Rotating before bounding: the Ising model in a tilted field on a triangle

Each site has a spin ½ with Pauli matrices X, Y, Z, and a string is a product of these. Enclose the lowest eigenvalue E₀ of
  (a) H = −Z₁Z₂ − Z₁Z₃ − Z₂Z₃ − 2X₁ − 2X₂ − 2X₃ − 2Z₁ − 2Z₂ − 2Z₃
  (b) H = −Z₁Z₂ − Z₁Z₃ − Z₂Z₃ − 5X₁ − 5X₂ − 5X₃ − 2Z₁ − 2Z₂ − 2Z₃

Bounds, including intermediate ones, are rounded outwards (lower ones down, upper ones up). Percentages come from the rounded numbers as printed.

(a) A sum Σ aP of mutually anticommuting strings squares to Σ a², so it is at least −√(Σ a²). Splitting the terms into such groups,
  −2X₁ − 2Z₁ ≥ −√(4 + 4) = −2√2
  −2X₂ − 2Z₂ ≥ −√(4 + 4) = −2√2
  −2X₃ − 2Z₃ ≥ −√(4 + 4) = −2√2
  −Z₁Z₂ − Z₁Z₃ − Z₂Z₃ ≥ −3 (term by term)
and E₀ ≥ −3 − 6√2 ≥ −11.4853.

A unitary U = exp(iθG/2) keeps the spectrum but changes this bound, so G and θ can be chosen to improve it. A string P that anticommutes with G becomes U†PU = cP + i·sPG, where c = cos θ and s = sin θ. G = Y₁Z₂ with c = 0.96, s = 0.28 sends
  −Z₁Z₂ → −0.96Z₁Z₂ − 0.28X₁, −Z₁Z₃ → −0.96Z₁Z₃ − 0.28X₁Z₂Z₃, −2X₁ → −1.92X₁ + 0.56Z₁Z₂, −2X₂ → −1.92X₂ − 0.56Y₁Y₂, −2Z₁ → −1.92Z₁ − 0.56X₁Z₂
and gives H′ = −0.4Z₁Z₂ − 2.2X₁ − 0.96Z₁Z₃ − 0.28X₁Z₂Z₃ − Z₂Z₃ − 1.92X₂ − 0.56Y₁Y₂ − 2X₃ − 1.92Z₁ − 0.56X₁Z₂ − 2Z₂ − 2Z₃.

Grouping again,
  −2.2X₁ − 1.92Z₁ − 0.56Y₁Y₂ ≥ −2.974
  −1.92X₂ − 2Z₂ ≥ −2.773
  −0.56X₁Z₂ − 0.96Z₁Z₃ ≥ −1.112
  −0.4Z₁Z₂ − 0.28X₁Z₂Z₃ ≥ −0.489
  −2X₃ − 2Z₃ ≥ −2.829
  −Z₂Z₃ ≥ −1
so E₀ ≥ −11.177.

For an upper bound, use the original H and take these blocks side by side (unnormalized, with Z = 1 on ↑):
  4|↑⟩ + |↓⟩ on site 1, with ⟨X₁⟩ = 8/17, ⟨Z₁⟩ = 15/17
  4|↑⟩ + |↓⟩ on site 2, with ⟨X₂⟩ = 8/17, ⟨Z₂⟩ = 15/17
  4|↑⟩ + |↓⟩ on site 3, with ⟨X₃⟩ = 8/17, ⟨Z₃⟩ = 15/17
A term's mean is the product of its parts' means in the blocks. This gives ⟨H⟩ = −(15/17)·(15/17) − (15/17)·(15/17) − (15/17)·(15/17) − 2·(8/17) − 2·(8/17) − 2·(8/17) − 2·(15/17) − 2·(15/17) − 2·(15/17) = −3021/289 ≤ −10.4532.

Hence −11.177 ≤ E₀ ≤ −10.4532, a gap of 6.9% of the trial energy's depth below the spectrum's mean (at 0). Numerically (uncertified) E₀ ≈ −10.4648, so the lower bound has 98% of the slack.

(b) Grouping the terms,
  −5X₁ − 2Z₁ ≥ −√(25 + 4) = −√29
  −5X₂ − 2Z₂ ≥ −√(25 + 4) = −√29
  −5X₃ − 2Z₃ ≥ −√(25 + 4) = −√29
  −Z₁Z₂ − Z₁Z₃ − Z₂Z₃ ≥ −3 (term by term)
and E₀ ≥ −3 − 3√29 ≥ −19.1555.

G = Y₁ with c = 0.96, s = 0.28 sends
  −Z₁Z₂ → −0.96Z₁Z₂ − 0.28X₁Z₂, −Z₁Z₃ → −0.96Z₁Z₃ − 0.28X₁Z₃, −5X₁ → −4.8X₁ + 1.4Z₁, −2Z₁ → −1.92Z₁ − 0.56X₁
and gives H′ = −0.96Z₁Z₂ − 0.28X₁Z₂ − 0.96Z₁Z₃ − 0.28X₁Z₃ − Z₂Z₃ − 5.36X₁ − 0.52Z₁ − 5X₂ − 5X₃ − 2Z₂ − 2Z₃.
G = Y₂ with c = 0.96, s = 0.28 sends
  −0.96Z₁Z₂ → −0.9216Z₁Z₂ − 0.2688Z₁X₂, −0.28X₁Z₂ → −0.2688X₁Z₂ − 0.0784X₁X₂, −Z₂Z₃ → −0.96Z₂Z₃ − 0.28X₂Z₃, −5X₂ → −4.8X₂ + 1.4Z₂, −2Z₂ → −1.92Z₂ − 0.56X₂
and gives H″ = −0.9216Z₁Z₂ − 0.2688Z₁X₂ − 0.2688X₁Z₂ − 0.0784X₁X₂ − 0.96Z₁Z₃ − 0.28X₁Z₃ − 0.96Z₂Z₃ − 0.28X₂Z₃ − 5.36X₁ − 0.52Z₁ − 5.36X₂ − 0.52Z₂ − 5X₃ − 2Z₃.

Grouping again,
  −5.36X₁ − 0.2688Z₁X₂ − 0.9216Z₁Z₂ ≥ −5.446
  −0.52Z₁ − 0.0784X₁X₂ − 0.2688X₁Z₂ ≥ −0.591
  −5.36X₂ − 0.96Z₂Z₃ ≥ −5.446
  −0.52Z₂ − 0.28X₂Z₃ ≥ −0.591
  −5X₃ − 2Z₃ ≥ −5.386
  −0.28X₁Z₃ − 0.96Z₁Z₃ ≥ −1
so E₀ ≥ −18.46.

For an upper bound, use the original H and take these blocks side by side:
  6|↑↑⟩ + 3|↑↓⟩ + 3|↓↑⟩ + 2|↓↓⟩ on sites 1 and 3, with ⟨X₁⟩ = ⟨X₃⟩ = 24/29, ⟨Z₁⟩ = ⟨Z₃⟩ = 16/29, ⟨Z₁Z₃⟩ = 11/29
  2|↑⟩ + |↓⟩ on site 2, with ⟨X₂⟩ = 4/5, ⟨Z₂⟩ = 3/5
This gives ⟨H⟩ = −(16/29)·(3/5) − 11/29 − (3/5)·(16/29) − 5·(24/29) − 5·(4/5) − 5·(24/29) − 2·(16/29) − 2·(3/5) − 2·(16/29) = −485/29 ≤ −16.7241.

Hence −18.46 ≤ E₀ ≤ −16.7241, a gap of 10% of the trial energy's depth below the spectrum's mean (at 0). Numerically E₀ ≈ −16.8225, so the lower bound has 94% of the slack.